Necessary and sufficient conditions for the well 1/(1 + r⁸) to bind

In the continuum in three dimensions, H = −∇² − g v(r) (ħ = 1, mass ½), with v(r) = 1/(1 + r⁸). For angular momenta ℓ = 0, 1, 2, 3, 5, 6 and 8, bound the coupling at which the first bound state appears.

Bounds and their coefficients are rounded outwards (lower bounds down, sufficient couplings up). The table of lower bounds and the errors come from the printed numbers.

With t = ln r and λ = ℓ + ½, a sector binds exactly when some w(t), which stands for √r times the radial function, has ∫(w′² + λ²w²) dt < g∫q w² dt, where q = r²v. Hölder's inequality and the sharp Sobolev inequality on the line then require g^p I(p) ≥ C(2λ)^(2p−1), with I(p) = ∫q^p dt and C = p^p Γ(p)²/((p − 1)^(p−1) Γ(2p)) (Glaser–Martin–Grosse–Thirring). p = 1 is Bargmann's condition.

I(1) = ∫ r/(1 + r⁸) dr ≈ 0.555360, so g ≥ 3.6012λ
I(5/4) = ∫ r^(3/2)/(1 + r⁸)^(5/4) dr ≈ 0.411137, so g ≥ 5.2501λ^(6/5)
I(3/2) = ∫ r²/(1 + r⁸)^(3/2) dr ≈ 0.314866, so g ≥ 5.5177λ^(4/3)
I(2) = ∫ r³/(1 + r⁸)² dr = π/16 ≈ 0.196350, so g ≥ 5.2117λ^(3/2)
I(3) = ∫ r⁵/(1 + r⁸)³ dr ≈ 0.08677506, so g ≥ 4.3616λ^(5/3)
I(4) = ∫ r⁷/(1 + r⁸)⁴ dr = 1/24 ≈ 0.0416667, so g ≥ 3.7978λ^(7/4)
I(6) = ∫ r¹¹/(1 + r⁸)⁶ dr = 7π/2048 ≈ 0.0107379, so g ≥ 3.1764λ^(11/6)
p → ∞ is Hardy's bound. q peaks at r ≈ 0.872, where dq/dr = −2r(3r⁸ − 1)/(1 + r⁸)² vanishes, and q ≤ 0.56988 gives g ≥ 1.7547λ².

The resulting lower bounds on g are:
ℓ | p = 1 | 5/4 | 3/2 | 2 | 3 | 4 | 6 | ∞
0 | 1.80 | 2.285 | 2.18 | 1.84 | 1.37 | 1.12 | 0.891 | 0.438
1 | 5.40 | 8.54 | 9.47 | 9.57 | 8.57 | 7.72 | 6.67 | 3.94
2 | 9.00 | 15.7 | 18.7 | 20.60 | 20.08 | 18.8 | 17.0 | 10.9
3 | 12.6 | 23.6 | 29.3 | 34.1 | 35.19 | 34.0 | 31.5 | 21.4
5 | 19.8 | 40.6 | 53.5 | 67.2 | 74.74 | 75.01 | 72.3 | 53.0
6 | 23.4 | 49.6 | 66.9 | 86.3 | 98.7 | 100.49 | 98.2 | 74.1
8 | 30.6 | 68.4 | 95.7 | 129 | 154.4 | 160.6 | 160.6 | 126

As v never rises, the s wave also needs √g ∫√v dr ≥ π/2 (Calogero–Cohn), and ∫√v dr ≈ 1.25946 gives g ≥ 1.55. Martin's s-wave condition is g² ∫v dr ∫r²v dr ≥ 1. Here ∫v dr ≈ 1.02617 and ∫r²v dr ≈ 0.425054, so g ≥ 1.51.

Any trial w gives a sufficient coupling, the left side's integral over the right's. Calogero's has a kink at r = R, and the Sobolev optimizers are smooth.
ℓ = 0: √min(r/R, R/r) with R = 0.79 gives 1/0.39644, or 2.53. √sech(ln(r/0.73)) gives (3π/8)/0.499826, or 2.358.
ℓ = 1: min(r/R, R/r)^(3/2) with R = 0.82 gives 3/0.24966, or 12.02. sech(3 ln(r/0.77)/2) gives 4/0.405449, or 9.866.
ℓ = 2: min(r/R, R/r)^(5/2) with R = 0.84 gives 5/0.18025, or 27.8. sech(5 ln(r/0.81)/2) gives (20/3)/0.317794, or 20.978.
ℓ = 3: min(r/R, R/r)^(7/2) with R = 0.85 gives 7/0.14011, or 50.0. sech²(7 ln(r/0.81)/4) gives (56/5)/0.313041, or 35.78.
ℓ = 5: min(r/R, R/r)^(11/2) with R = 0.86 gives 11/0.096034, or 114.6. sech³(11 ln(r/0.82)/6) gives (704/35)/0.264932, or 75.93.
ℓ = 6: min(r/R, R/r)^(13/2) with R = 0.86 gives 13/0.082761, or 158. sech³(13 ln(r/0.83)/6) gives (832/35)/0.235319, or 101.02.
ℓ = 8: min(r/R, R/r)^(17/2) with R = 0.87 gives 17/0.064634, or 264. sech³(17 ln(r/0.84)/6) gives (1088/35)/0.191108, or 162.67.

A validated node count gives the true thresholds, and relative errors are measured from the middle of its interval. The table has them for the better upper bound and for the best finite p above. Its last columns share out the latter's loss, unless that is negligible, between the two inequalities, in the true state (uncertified).
ℓ | between | upper bound's error | p | its error | Hölder's share | Sobolev's
0 | 2.3063 and 2.3064 | 2.2% | 5/4 | 0.93% | 84% | 16%
1 | 9.7749 and 9.7750 | 0.93% | 2 | 2.1% | 72% | 28%
2 | 20.8884 and 20.8885 | 0.43% | 2 | 1.4% | 76% | 24%
3 | 35.577 and 35.578 | 0.57% | 3 | 1.1% | 69% | 31%
5 | 75.583 and 75.584 | 0.46% | 4 | 0.76% | 66% | 34%
6 | 100.878 and 100.879 | 0.14% | 4 | 0.39% | 75% | 25%
8 | 162.029 and 162.030 | 0.40% | 4 | 0.88% | 68% | 32%